Frustrating spins 1/2 on a 10-site fragment of the face-centred cubic lattice

All 10 sites have spin s = 1/2. H = Σ J Sᵢ·Sⱼ over 19 bonds:
J = 1 on 1–3, 1–4, 2–5, 2–6, 3–6, 4–6, 5–7, 5–8, 5–9, 6–9, 7–10, 8–10
J = x on 2–3, 2–4, 3–4, 5–6, 7–8, 7–9, 8–9
As x rises from 0, bound the first point x* at which the ground state's total spin changes.

Bounds are rounded outwards (lower ones down, upper ones up), and the intercepts and slopes of the states' lines are rounded up. Percentages come from the printed bounds.

Write H = A + xB. For x ≤ 0, Lieb–Mattis applies to the sublattices {1,5,6,10} and {2,3,4,7,8,9}, of spins 4×1/2 = 2 and 6×1/2 = 3, so S = 1. Let E be the lowest energy with S = 1, and F that of the other 5 sectors. Certified diagonalization (<0.1 s) gives, at x = 0:
S | multiplets | energy ≥ | slope ⟨B⟩ ≤
0 | 42 | −4.341 | 0.757
1 | 90 | −4.820 | 1.407
2 | 75 | −3.603 | 1.574
3 | 35 | −2.233 | 1.550
4 | 9 | 0.145 | 1.718
The one sector left out has energy ≥ 2.999.

Split B into solvable pieces, with S(…) summing spins:
  0.5 S(2,3,4)² ≥ 0.5×(1/2)×(3/2) = 0.375; likewise S(7,8,9)²
  S₅·S₆ ≥ −(1/2)×(1/2 + 1) = −0.75
Subtract the squares' s(s+1) terms, 3×0.75 = 2.25. So B ≥ 2×0.375 − 0.75 − 2.25 = −2.25. By Weyl, F ≥ −4.341 − 2.25x while E's state at x = 0 gives E ≤ −4.819 + 1.407x, so x* ≥ 0.478/3.657 ≥ 0.130.

E and F are concave, so they lie above their chords and below their states' lines ⟨A⟩ + x⟨B⟩. The spin holds while one of E's lines is under F's chords, and has changed once one of F's lines is under E's chords. A coarse scan first finds the spin changed at x = 0.5, so start there.
x = 0.5: E ≥ −4.223 with line −4.631 + 0.819x, and F ≥ −4.403 (S = 0) with line −4.041 − 0.722x.
  −4.819 + 1.407x minus F's chord is −0.478 at 0 and 0.2875 at 0.5, so x* ≥ 0.5×0.478/0.7655 ≥ 0.312.
  −4.041 − 0.722x minus E's chord is 0.779 at 0 and −0.179 at 0.5, so x* ≤ 0.5×0.779/0.958 ≤ 0.407.
x = 0.35: E ≥ −4.37 with line −4.758 + 1.112x, and F ≥ −4.317 (S = 0) with line −4.165 − 0.43x.
  [0, 0.35] is safe: at worst, at 0.35, −4.368 < −4.317.
  −4.758 + 1.112x minus F's chord is −0.0518 at 0.35 and 0.201 at 0.5, so x* ≥ 0.35 + 0.15×0.0518/0.2528 ≥ 0.3807.
  −4.165 − 0.43x minus E's chord is 0.0545 at 0.35 and −0.157 at 0.5, so x* ≤ 0.35 + 0.15×0.0545/0.2115 ≤ 0.3887.
x = 0.393: E ≥ −4.323 with line −4.7333 + 1.0444x, and F ≥ −4.3366 (S = 0) with line −4.1335 − 0.5166x.
  −4.7333 + 1.0444x minus F's chord is −0.05076 at 0.35 and 0.0137492 at 0.393, so x* ≥ 0.35 + 0.043×0.05076/0.0645092 ≥ 0.3838.
  −4.1335 − 0.5166x minus E's chord is 0.05569 at 0.35 and −0.0135238 at 0.393, so x* ≤ 0.35 + 0.043×0.05569/0.0692138 ≤ 0.3846.

So 0.3838 ≤ x* ≤ 0.3846. The width is 0.21% of the lower end, and Weyl's bound reached 34% of that end. To first order in x, S = 0 would cross at (−4.341 + 4.82)/(1.407 − 0.757) ≈ 0.737. Classical spins start to cant near 0.293. Further diagonalization finds a ground state with S = 0 at x = 0.386, 0.5, 1, 1.5, 2, 3, 5 and 10.